A gap from dropping squares of the density: two Si–H σ bonds and one Si–S σ bond of silanethione

Silanethione (H₂SSi, SMILES S=[SiH2]). Bond lengths in Å: S–Si 1.98; Si–H3, Si–H4 1.45. We keep 6 electrons in 6 delocalized RHF/cc-pVDZ orbitals, named by their main parts, and freeze the other 26. Filled in the mean field: 1 = σ(S–Si) + σ(Si–H3) + σ(Si–H4), 2 = σ(S–Si) − σ(Si–H3) − σ(Si–H4), 3 = σ(Si–H3) − σ(Si–H4). Empty: 4 = σ*(S–Si) − σ*(Si–H3) − σ*(Si–H4), 5 = σ*(Si–H3) − σ*(Si–H4), 6 = σ*(S–Si) + σ*(Si–H3) + σ*(Si–H4).
H = Σ h_pq E_pq + ½ Σ (pq|rs) (E_pq E_rs − δ_qr E_ps), where E_pq = a†_p↑ a_q↑ + a†_p↓ a_q↓. It is defined by these rounded integrals, in millihartree, with h_pq = h_qp and (pq|rs) = (qp|rs) = (rs|pq). Any others are small, and are set to zero.
h11 = −2457, h22 = −2264, h33 = −2184, h44 = −1645, h55 = −1581, h66 = −1582, h12 = 33, h14 = 154, h16 = −11, h24 = 25, h26 = 109, h35 = −46, h46 = 84
(11|11) = 422, (11|22) = 377, (11|33) = 327, (11|44) = 369, (11|55) = 351, (11|66) = 338, (22|22) = 379, (22|33) = 363, (22|44) = 340, (22|55) = 341, (22|66) = 361, (33|33) = 433, (33|44) = 309, (33|55) = 367, (33|66) = 377, (44|44) = 350, (44|55) = 330, (44|66) = 316, (55|55) = 366, (55|66) = 340, (66|66) = 382
(12|12) = 117, (13|13) = 64, (14|14) = 56, (15|15) = 32, (16|16) = 29, (23|23) = 99, (24|24) = 49, (25|25) = 27, (26|26) = 53, (34|34) = 35, (35|35) = 62, (36|36) = 54, (45|45) = 64, (46|46) = 56, (56|56) = 41
(11|12) = 57, (11|14) = −26, (11|16) = −1, (11|24) = 25, (11|26) = −19, (11|35) = 35, (11|46) = 24, (22|12) = 1, (22|14) = −5, (22|16) = 7, (22|24) = 1, (22|26) = −14, (22|35) = −6, (22|46) = −13, (33|12) = −83, (33|14) = −21, (33|16) = −15, (33|24) = −50, (33|26) = −1, (33|35) = −35, (33|46) = −68, (44|12) = 39, (44|14) = −11, (44|16) = 1, (44|24) = 21, (44|35) = 16, (44|46) = 17, (55|12) = −18, (55|14) = −32, (55|16) = −18, (55|24) = −19, (55|26) = −2, (55|35) = 3, (55|46) = −24, (66|12) = −50, (66|14) = −19, (66|16) = 11, (66|24) = −22, (66|26) = −28, (66|35) = −19, (66|46) = −44
(12|14) = 18, (12|16) = −2, (12|24) = 54, (12|26) = 16, (12|35) = 35, (12|46) = 70, (13|15) = 12, (13|23) = −75, (13|25) = 25, (13|34) = 24, (13|36) = −43, (13|45) = −59, (13|56) = 31, (14|16) = 9, (14|24) = 16, (14|26) = 34, (14|35) = −32, (14|46) = 7, (15|23) = 3, (15|25) = −9, (15|34) = −22, (15|36) = 7, (15|45) = −15, (15|56) = −18, (16|24) = 21, (16|26) = −20, (16|35) = 9, (16|46) = 7, (23|25) = −37, (23|34) = −43, (23|36) = 57, (23|45) = 64, (23|56) = −51, (24|26) = −2, (24|35) = 32, (24|46) = 42, (25|34) = 27, (25|36) = −33, (25|45) = −27, (25|56) = 26, (26|35) = −28, (34|36) = −35, (34|45) = −21, (34|56) = 34, (35|46) = 36, (36|45) = 46, (36|56) = −36, (45|56) = −28

The aim is a proved window on the lowest singlet level of one symmetry, with a gap that comes from an operator below H whose levels can be written down. The exact low levels and their states were computed first, by diagonalization. No proof relies on them, but they were used to pose the problem, and help to choose the symmetry, where to start, which bounds to try or keep and when to stop. A ket such as |2u2d00⟩ is the normalized, spin-adapted configuration with those occupations n1, n2, …, where u and d are single electrons that raise and lower the running spin by ½ (Condon–Shortley phases, creators in orbital order). Numbers are shown rounded, so 0.00 need not be exactly zero, and bounds are rounded outwards. Any number whose inputs aren't all shown comes from unrounded values, and a list of the lowest or largest may stop within a tie.

Setting up
Every term of H conserves the parity of n3 + n5. E₁ ≤ E₂ ≤ … are the levels of H on the 95 singlet configurations of 6 electrons with n3 + n5 even.
Measure energies from ⟨222000|H|222000⟩ = 2h11 + 2h22 + 2h33 + (11|11) + (22|22) + (33|33) + 4(11|22) + 4(11|33) + 4(22|33) − 2(12|12) − 2(13|13) − 2(23|23) = −2·2457 − 2·2264 − 2·2184 + 422 + 379 + 433 + 4·377 + 4·327 + 4·363 − 2·117 − 2·64 − 2·99 = −8868. The mean field of |222000⟩, F_pq = h_pq + Σ_r n_r [(pq|rr) − ½(pr|rq)], has F11 = −808, F22 = −621, F33 = −534, F44 = 251, F55 = 416 and F66 = 434, with the rest at most 2 in size.
The lowest diagonal energies:
  |222000⟩ at 0
  ⟨2u2d00|H|2u2d00⟩ = F44 − F22 − (22|44) + 2(24|24) = 251 + 621 − 340 + 2·49 = 630
  ⟨22u0d0|H|22u0d0⟩ = F55 − F33 − (33|55) + 2(35|35) = 416 + 534 − 367 + 2·62 = 707
  |2u200d⟩ at 800, |u22d00⟩ at 802, |u2200d⟩ at 962

A trial state for E₁
Let ψ be the normalized lowest state in a trial space of selected configurations, with the mean μ (an upper bound), the residual r = (H − μ)ψ and the variance σ² = |r|². Select |222000⟩. Then μ = 0.0 and σ² = 37400. Adding a configuration f, with residual r and Δ = H_ff − μ, should lower μ by the second-order gain √(Δ²/4 + r²) − Δ/2 ≈ r²/Δ. Each addition cancels its share of σ², but brings new residuals.
Candidates to add:
  |220020⟩: r = 62, Δ = 1355, gain 2.8, share 10%
  |220002⟩: r = 54, Δ = 1351, gain 2.2, share 8%
  |2udud0⟩: r = −59, Δ = 1407.5, gain 2.5, share 9%
  |2ud0ud⟩: r = 61, Δ = 1500, gain 2.5, share 10%
  |202200⟩: r = 49, Δ = 1211, gain 2.0, share 6%
  |u2dud0⟩: r = 54, Δ = 1490.5, gain 2.0, share 8%
  |ud2u0d⟩: r = −55, Δ = 1665.5, gain 1.8, share 8%
  |022200⟩: r = 56, Δ = 1526, gain 2.1, share 8%
Add all but |220002⟩, |u2dud0⟩ and |022200⟩, the best five of these for μ. Then μ = −13.19 and σ² = 21200. Choosing by gain gives μ = −12.7, σ² = 21100. Choosing by share gives μ = −12.8, σ² = 21400. If the first level is E and the second is at least β > μ, then ⟨(H − E)(H − β)⟩ ≥ 0 gives Temple's bound E ≥ μ − σ²/(β − μ), whose last term is the loss.

Dropping every square
For any occupations ν, put ρ_pp = n_p − ν_p and, for p < q, ρ_pq = E_pq + E_qp. With a and b running over these pairs, H = c + Σ u_a ρ_a + W, where W = ½ Σ (a|b) ρ_a ρ_b and u_pq = h_pq + Σ_r [ν_r (pq|rr) − ½(pr|rq)]. Any part of W with a positive definite matrix is a sum of squares and can be dropped, as in Onsager's argument.
Take ν from |222000⟩, so that u_pq = F_pq + ½ Σ_r (ν_r − 1)(pr|rq):
  u11 = −808 + ½(422 + 117 + 64 − 56 − 32 − 29) = −565
  u22 = −621 + ½(117 + 379 + 99 − 49 − 27 − 53) = −388
  u33 = −534 + ½(64 + 99 + 433 − 35 − 62 − 54) = −311.5
  u44 = 251 + ½(56 + 49 + 35 − 350 − 64 − 56) = 86
  u55 = 416 + ½(32 + 27 + 62 − 64 − 366 − 41) = 241
  u66 = 434 + ½(29 + 53 + 54 − 56 − 41 − 382) = 262.5
  u14 = −2 + ½(−26 + 54 + 24 + 11 + 15 − 7) = 33.5
  u12 = −2, u16 = −15, u24 = −8, u26 = 0.5, u35 = −1, u46 = 11.5
There W has the mean ½ Σ (pq|pq)⟨ρ_pq²⟩ = 56 + 32 + 29 + 49 + 27 + 53 + 35 + 62 + 54 = 397, so c = −397. The rounded matrix (a|b) is positive definite, by an exact check, once 0.5 is added to each (pq|pq) with p < q. As ρ_pq² ≤ 4, this shows that W ≥ −½·0.5·4·15 = −15. That leaves the one-electron operator 2117 + Σ u_pq E_pq. Rotating the orbitals within each symmetry to diagonalize u turns its diagonal into −567.0, −388.1, −311.5, 87.2, 241.0 and 263.4. The lowest fillings in this sector:
  222000, one singlet: 2117 − 2·567.03 − 2·388.1 − 2·311.5 = −416.3
  212100, one singlet: −416.3 + 388.1 + 87.2 = 59.0
  221010, one singlet: −416.3 + 311.5 + 241.0 = 136.2
So E₁ ≥ −417 and E₂ ≥ 59. With β = 59, E₁ ≥ −13.19 − 21240/72.2 = −308.

Keeping the Coulomb terms
For a diagonal bound, keep back C = ½κ Σ (pp|qq) ρ_pp ρ_qq − ½η Σ ρ_pp² from W, and borrow ½ε ρ_pq² for each p < q, with ε large enough that the rest is positive definite given Σ ρ_pp = 0. Since ρ_pq is at most m = 2 − |n_p + n_q − 2| in size, H is at least the diagonal B = c + Σ u_pp ρ_pp + C − Σ |u_pq| m − ½ε Σ m². Scan 21 pairs of κ and η. With β for level 2 of B, these rows have the best pair and some others:
  κ = 0 and η = 0: ε = 0.5, β = −25.5
  κ = 0.5 and η = 0: ε = 196.5, β = −4548
  κ = 0.8 and η = 0: ε = 816, β = −23113
  κ = 1 and η = 5: ε = 5212, β = −154995
  κ = 1 and η = 10: ε = 2497.5, β = −73575
  κ = 1 and η = 20: ε = 1140.5, β = −32895
  κ = 1 and η = 40: ε = 462, β = −12600
With κ = 0 and η = 0, an exact check allows ε = 0.5, and B is lowest in this sector for these occupations:
  222000, one singlet: −397 + 0 + 0 − 116 − 9 = −522
  212100, one singlet: −397 + 474 + 0 − 95.5 − 7 = −25.5
  221010, one singlet: −397 + 552.5 + 0 − 116 − 7 = 32.5
So E₁ ≥ −522 and E₂ ≥ −26. With β = −26, which isn't above μ, there's no bound yet.
Keeping squares within bonds was also tried, but no square gains enough to keep. Treating the lowest few configurations exactly was also tried, and gives β = 371 in the best try (computed), but the simpler bounds above are kept.

Improving the trial state for E₁
Candidates to add:
  |220200⟩: r = 0.995·35 + 0.049·101 − 0.0473·99 − 0.051·64 = 31.8, Δ = 1200, gain 0.84, share 5%
  |220u0d⟩: r = −0.995·49 + 0.038·106 − 0.044·71 − 0.049·49 + … = −48.7, Δ = 1288, gain 1.8, share 11%
  |220002⟩: r = 0.995·54 + 0.044·69 − 0.051·41 = 55, Δ = 1364, gain 2.2, share 14%
  |202002⟩: r = 0.995·53 + 0.038·106 + 0.044·74 − 0.047·56 = 57, Δ = 1546, gain 2.1, share 15%
  |u2dud0⟩: r = 0.995·54 − 0.049·175.5 + 0.051·86 + 0.044·53 + … = 53, Δ = 1504, gain 1.9, share 13%
  |022200⟩: r = 0.995·56 − 0.047·117 + 0.038·106 = 54, Δ = 1539, gain 1.9, share 14%
  |022020⟩: r = 0.995·32 − 0.051·64 = 28.6, Δ = 1909, gain 0.43, share 4%
  |022002⟩: r = 0.995·29 + 0.0378·119 = 33.35, Δ = 2007, gain 0.55, share 5%
Add all but |022020⟩ and |022002⟩, the best six of these for the window. Then μ = −24.7 and σ² = 5820. So E₁ ≥ −24.7 − 5820/83.7 = −95. Choosing by share gives μ = −23.8, σ² = 6500, E₁ ≥ −103. From here, aim for a window of at most 10 on E₁.
The largest |r| are 30 on |022020⟩, 27 on |ud2002⟩ and 26 on |202020⟩. Totals above each cut:
  above 20: six configurations, gain 2.3, share 68%
  above 10: 11 configurations, gain 2.8, share 83%
  above 5: 26 configurations, gain 3.1, share 96%
  above 3: 35 configurations, gain 3.2, share 98%
This step's goal is to bring the window on E₁ below 9.2. Of the cuts on |r| that were tried (30, 20, 10 and 5), take the highest that meets the goal. Add all above 5, and then any whose new residuals are above it, which takes the trial space from 12 to 40 configurations. Then μ = −28.22 and σ² = 279. So E₁ ≥ −28.217 − 279/87.2 = −31.42.

Result
So E₁ lies in [−31.42, −28.21], a window of 3.21. Diagonalization gives E₁ = −28.350 and E₂ = 573 (computed).
Temple's loss with each β, for the states with σ² = 21200 and 279:
  no squares kept, β = 59: 290 and 3.2
  Coulomb terms, β = −26: no bound and 130
  the exact E₂, β = 573: 36 and 0.46

A second case: 5 electrons in a doublet, with the same Hamiltonian

The aim is a proved window on the lowest doublet level of one symmetry, with a gap that comes from an operator below H whose levels can be written down. Again the exact levels and states were used to pose the problem, and help to choose the symmetry, where to start, which bounds to try or keep and when to stop.

Setting up
Every term of H conserves the parity of n3 + n5. E₁ ≤ E₂ ≤ … are the levels of H on the 102 doublet configurations of 5 electrons with n3 + n5 odd.
Measure energies from ⟨22u000|H|22u000⟩ = 2h11 + 2h22 + h33 + (11|11) + (22|22) + 4(11|22) + 2(11|33) + 2(22|33) − 2(12|12) − (13|13) − (23|23) = −2·2457 − 2·2264 − 2184 + 422 + 379 + 4·377 + 2·327 + 2·363 − 2·117 − 64 − 99 = −8334. The mean field of |22u000⟩ has F11 = −1103, F22 = −934.5, F33 = −750.5, F44 = −40.5, F55 = 80, F66 = 84, F12 = 45.5, F14 = 31, F24 = 29.5, F26 = 29.5, F35 = 19.5 and F46 = 48.5, with the rest at most 7.5 in size.
The lowest diagonal energies:
  |22u000⟩ at 0
  ⟨2uud00|H|2uud00⟩ = F44 − F22 − (22|44) − ½(23|23) + 1.5(24|24) + (34|34) = −40.5 + 934.5 − 340 − ½·99 + 1.5·49 + 35 = 613
  ⟨2200u0|H|2200u0⟩ = F55 − F33 + ½(33|33) − (33|55) + ½(35|35) = 80 + 750.5 + ½·433 − 367 + ½·62 = 711
  ⟨2udu00|H|2udu00⟩ = F44 − F22 − (22|44) + 1.5(23|23) + ½(24|24) = −40.5 + 934.5 − 340 + 1.5·99 + ½·49 = 727
  |2uu00d⟩ at 741.5, |u2ud00⟩ at 780.5

A trial state for E₁
Select |22u000⟩. Then μ = 0.0 and σ² = 42300.
Candidates to add:
  |2200u0⟩: r = 37, Δ = 711, gain 1.9, share 3%
  |2udu00⟩: r = −66.5, Δ = 727, gain 6.0, share 10%
  |2uu00d⟩: r = −71, Δ = 741.5, gain 6.7, share 12%
  |2ud00u⟩: r = 40, Δ = 832.5, gain 1.9, share 4%
  |20u200⟩: r = 49, Δ = 1255, gain 1.9, share 6%
  |20u002⟩: r = 53, Δ = 1460, gain 1.9, share 7%
  |u2ud00⟩: r = −52.7, Δ = 780.5, gain 3.5, share 7%
  |02u200⟩: r = 56, Δ = 1533, gain 2.0, share 7%
Add all but |20u200⟩ and |02u200⟩, the best six of these for μ. Then μ = −24.1 and σ² = 24600. Choosing by gain gives μ = −22.7, σ² = 24600. Choosing by share gives μ = −21.0, σ² = 25600.

Dropping every square
Take ν from |22u000⟩, so that u_pq = F_pq + ½ Σ_r (ν_r − 1)(pr|rq):
  u11 = −1103 + ½(422 + 117 − 56 − 32 − 29) = −892
  u22 = −934.5 + ½(117 + 379 − 49 − 27 − 53) = −751
  u33 = −750.5 + ½(64 + 99 − 35 − 62 − 54) = −744.5
  u44 = −40.5 + ½(56 + 49 − 350 − 64 − 56) = −223
  u55 = 80 + ½(32 + 27 − 64 − 366 − 41) = −126
  u66 = 84 + ½(29 + 53 − 56 − 41 − 382) = −114.5
  u12 = 45.5 + ½(57 + 1 − 16 + 9 + 20) = 81
  u14 = 31 + ½(−26 + 54 + 11 + 15 − 7) = 54.5
  u26 = 29.5 + ½(−2 − 14 − 42 − 26 + 28) = 1.5
  u46 = 48.5 + ½(9 − 2 − 17 + 28 + 44) = 79.5
  u24 = 42, u35 = 34
There W has the mean ½ Σ (pq|pq)⟨ρ_pq²⟩ = ½·64 + 56 + 32 + 29 + ½·99 + 49 + 27 + 53 + ½·35 + ½·62 + ½·54 = 403, so c = −403. The rounded matrix (a|b) is positive definite, by an exact check, once 0.5 is added to each (pq|pq) with p < q. As ρ_pq² ≤ 4, this shows that W ≥ −½·0.5·4·15 = −15. That leaves the one-electron operator 3612.5 + Σ u_pq E_pq. Rotating the orbitals within each symmetry to diagonalize u turns its diagonal into −930.4, −721.6, −746.4, −257.7, −124.1 and −70.9. The lowest fillings in this sector:
  221000, one doublet: 3612.5 − 2·930.4 − 2·721.57 − 746.4 = −437.8
  211100, two doublets: −437.8 + 721.6 − 257.7 = 26.1
  202010, one doublet: −437.8 + 2·721.57 − 746.4 − 124.1 = 134.8
So E₁ ≥ −438 and E₂ ≥ 26. With β = 26, E₁ ≥ −24.1 − 24580/50.1 = −515.

Keeping the Coulomb terms
Scan 21 pairs of κ and η. With β for level 2 of B, these rows have the best pair and some others:
  κ = 0 and η = 0: ε = 0.5, β = −217
  κ = 0.5 and η = 0: ε = 196.5, β = −4044
  κ = 0.8 and η = 0: ε = 816, β = −17967
  κ = 1 and η = 5: ε = 5212, β = −116877
  κ = 1 and η = 10: ε = 2497.5, β = −55811
  κ = 1 and η = 20: ε = 1140.5, β = −25298
  κ = 1 and η = 40: ε = 462, β = −10072
With κ = 0 and η = 0, an exact check allows ε = 0.5, and B is lowest in this sector for these occupations:
  221000, one doublet: −403 + 0 + 0 − 230 − 7.25 = −640.25
  211100, two doublets: −403 + 528 + 0 − 334.5 − 7.25 = −216.75
  211001, two doublets: −403 + 636.5 + 0 − 348.5 − 7.25 = −122.25
So E₁ ≥ −641 and E₂ ≥ −217. With β = −217, which isn't above μ, there's no bound yet.
Keeping squares within bonds was also tried, but no square gains enough to keep. Treating the lowest few configurations exactly was also tried, and gives β = −84 in the best try (computed), so it isn't used.

Improving the trial state for E₁
The largest |r| are 56 on |uduu0d⟩, 53 on |02u200⟩ and 49 on |20u200⟩. Totals above each cut:
  above 50: two configurations, gain 3.7, share 25%
  above 30: 10 configurations, gain 13, share 70%
  above 20: 17 configurations, gain 16, share 88%
  above 10: 26 configurations, gain 18, share 97%
Add all above 20, and then any whose new residuals are above it, which takes the trial space from seven to 27 configurations. Then μ = −42.0 and σ² = 3020. So E₁ ≥ −42.0 − 3020/68.0 = −87. From here, aim for a window of at most 5 on E₁.
The largest |r| are 19 on |2u0du0⟩, 17 on |uudd0u⟩ and 15 on |ud20u0⟩. This step's goal is to bring the window on E₁ below 4.6. Of the cuts on |r| that were tried (10, 5 and 3), take the highest that meets the goal. Add all above 5, and then any whose new residuals are above it, which takes the trial space from 27 to 56 configurations. Then μ = −43.8 and σ² = 309. So E₁ ≥ −43.796 − 309/69.8 = −48.3.

Result
So E₁ lies in [−48.3, −43.7], a window of 4.6. Diagonalization gives E₁ = −43.96 and E₂ = 515 (computed).
Temple's loss with each β, for the states with σ² = 24600 and 309:
  no squares kept, β = 26: 490 and 4.4
  Coulomb terms, β = −217: no bound
  the exact E₂, β = 515: 46 and 0.55